A moment bootstrap for the attractive Hubbard model on the rectangular lattice at n = 1/5

Spin-½ electrons move on an infinite two-dimensional lattice. The bond vectors, in the lattice basis, are of two types:
  α (chains): (1,0), with t = 1
  β (between chains): (0,1), with t = 0.7
Each site has four bonds.

  H = −Σ_bonds t T_ij + Σ_sites U d_i,

with T_ij = Σ_σ (c†_iσ c_jσ + h.c.), n_i = n_i↑ + n_i↓ and d_i = n_i↑ n_i↓. Here U = −1. There are n = 1/5 electrons per site, and e is the ground-state energy per site. Which families of operators raise the lower bound on e most?

Bounds on e are rounded outwards (lower ones down, upper ones up). Gaps and percentages come from the rounded bounds.

For any operators O_a, the matrix ⟨O_a† O_b⟩ is positive semidefinite. The expectation values (moments) of a ground state averaged over the symmetries of H obey this. So the least energy of all symmetric moments that do, and that have the given density, is a lower bound, which a sum of squares certifies. Sites are named by position, so 10 is the site at (1,0). The equation of motion
  [c↑(11), H] = −[c↑(01) + c↑(21)] − 0.7 [c↑(10) + c↑(12)] − n↓(11) c↑(11)
suggests which O to try.

Positive density matrices on single bonds, kept throughout, give e ≥ −0.73184. At that optimum the amplitudes g = ⟨c†_i↑ c_j↑⟩ around a site have Σg² = 4 × 0.100² ≈ 0.040, within Pauli's limit ⟨n↑⟩(1 − ⟨n↑⟩) = 0.100 × 0.900 ≈ 0.090. Operators are taken from windows: those of radius 0 to 4, counted in bonds, around the site 00 hold 1, 5, 13, 25 and 41 sites. Taking as O every c_i and c†_i in the largest window gives −0.67286. That optimum has Σg² = 2 × 0.089² + 2 × 0.087² ≈ 0.031. The site is empty, spin up, spin down or doubly occupied with probabilities 0.873, 0.027, 0.027 and 0.073, for which Cauchy–Schwarz allows 0.027(√0.873 + √0.073)² ≈ 0.039. Adding b_iσ = (2n_i,−σ − 1)c_iσ gives −0.61518. With windows of radius 0, 1, 2, 3 and 4 this bound is −0.73184, −0.71772, −0.65536, −0.61829 and −0.61518.

Upper bounds come from trial states. Uncorrelated sites, filled at random so as to minimize just the on-site terms, have energy −0.1. A Hartree–Fock state with no appreciable local spins and about equal densities on all sites gives e ≤ −0.59032. Separate strips holding 7/8 of the bonds, in matrix-product states of bond dimension 50, give e ≤ −0.55590. A gap is the distance from a lower bound to −0.59032, relative to the energy −0.1 + 0.59032 = 0.49032 gained over the uncorrelated sites.

Each round now tries every remaining family and keeps the best. One-site operators fill the window of radius 2, and the others that of radius 1, which has 4 bonds. Here a pair i, j is a bond; a triple i, j, k is any three connected sites; l is two bonds from i; ñ_i = n_i − 1; S is the spin. Adjoints and all spin components are included. The 4-site ρ is the density matrix of the sites 00 01 10 11. A ground state also has ⟨[H, O]⟩ = 0, which is tried for number-conserving O of low degree whose equation needs no new moments. Each entry is the rise of the rounded lower bound, in percent of the distance 0.02486 from −0.61518 to the upper bound, and 0 stands for anything under 0.05.
family | new moments at first | round 1 | round 2 | round 3 | round 4
{n_i, n_i², S_i, c†_i c_j} | 87 | 0 | 0 | 0.2 | 0
{c_i c_i, c_i c_j} | 28 | 0 | 0 | 0 | 0.1
ñ_i c_j | 124 | 3.9 | 1.4 | 0.6 | 0.2
S_i c_j | 124 | 4.6 | kept | kept | kept
c†_i c_j c_j | 123 | 1.2 | 0.4 | 0.8 | kept
S_i S_j | 6 | 0 | 0 | 0 | 0
c†_i c_j c_k | 808 | 0 | 2.3 | kept | kept
c†_i c_l | 24 | 0 | 0 | 0 | 0
S_i c_l | 201 | 1.0 | 0.4 | 0.4 | 0
S_i S_l | 12 | 0 | 0 | 0 | 0
4-site ρ | 275 | 1.1 | 0.4 | 0.3 | 0.1
⟨[H, O]⟩ = 0 | 0 | no equations | no equations | 0 | 0
Once S_i c_j is in, the gain from c†_i c_j c_k grows from 0% to 2.3%.

In the ladder each row adds to those above it. The last columns are some uncertified means at one optimum. Sums and limits use their unrounded values.
added | moments | largest matrix | seconds for this solve alone | lower bound | gap | d_i | T_ij on α | T_ij on β | S_i·S_j on α | S_i·S_j on β | Σg² | its Cauchy–Schwarz limit
bonds only | 18 | 4 | <0.1 | −0.73184 | 29% | 0.054 | 0.399 | 0.399 | −0.069 | −0.069 | 0.040 | 0.062
c_i | 60 | 41 | <0.1 | −0.67286 | 17% | 0.073 | 0.355 | 0.350 | −0.041 | −0.040 | 0.031 | 0.039
b_i | 144 | 82 | 0.3 | −0.61518 | 5.1% | 0.019 | 0.360 | 0.337 | −0.017 | −0.016 | 0.030 | 0.088
S_i c_j | 268 | 90 | 0.5 | −0.61404 | 4.8% | 0.017 | 0.360 | 0.340 | −0.014 | −0.012 | 0.031 | 0.089
c†_i c_j c_k | 1082 | 126 | 4 | −0.61348 | 4.7% | 0.016 | 0.360 | 0.340 | −0.014 | −0.012 | 0.031 | 0.089
c†_i c_j c_j | 1182 | 134 | 7 | −0.61329 | 4.7% | 0.015 | 0.359 | 0.341 | −0.014 | −0.012 | 0.031 | 0.089
ñ_i c_j | 1282 | 142 | 8 | −0.61325 | 4.7% | 0.015 | 0.360 | 0.341 | −0.014 | −0.012 | 0.031 | 0.089
all the others at once | 1844 | 154 | 11 | −0.61323 | 4.7% | 0.015 | 0.360 | 0.341 | −0.014 | −0.012 | 0.031 | 0.089
A spin with four neighbours has Σ_j S_i·S_j ≥ −1.5. In the row 'c_i', a site holds a spin with probability 0.054, which allows −0.081, yet the sum is −0.160. The later rows respect this to 0.01.

From the bound −0.61325 after round 4, leaving out c_i costs 0.05407; b_i costs 0.00052; c†_i c_j c_k costs 0.00035; S_i c_j costs 0.00014; c†_i c_j c_j costs 0.00009; ñ_i c_j costs 0.00004.

The gap 0.02291 of the best bound splits among the terms of H by the difference of their uncertified means:
term | coefficient per site | mean in the bound | in the best trial state | part of the gap
d_i | −1 | 0.0152 | 0.0100 | 0.005
T_ij on α bonds | −1 | 0.3596 | 0.3508 | 0.009
T_ij on β bonds | −0.7 | 0.3406 | 0.3279 | 0.009

Result: −0.61323 ≤ e ≤ −0.59032, a gap of 4.7%.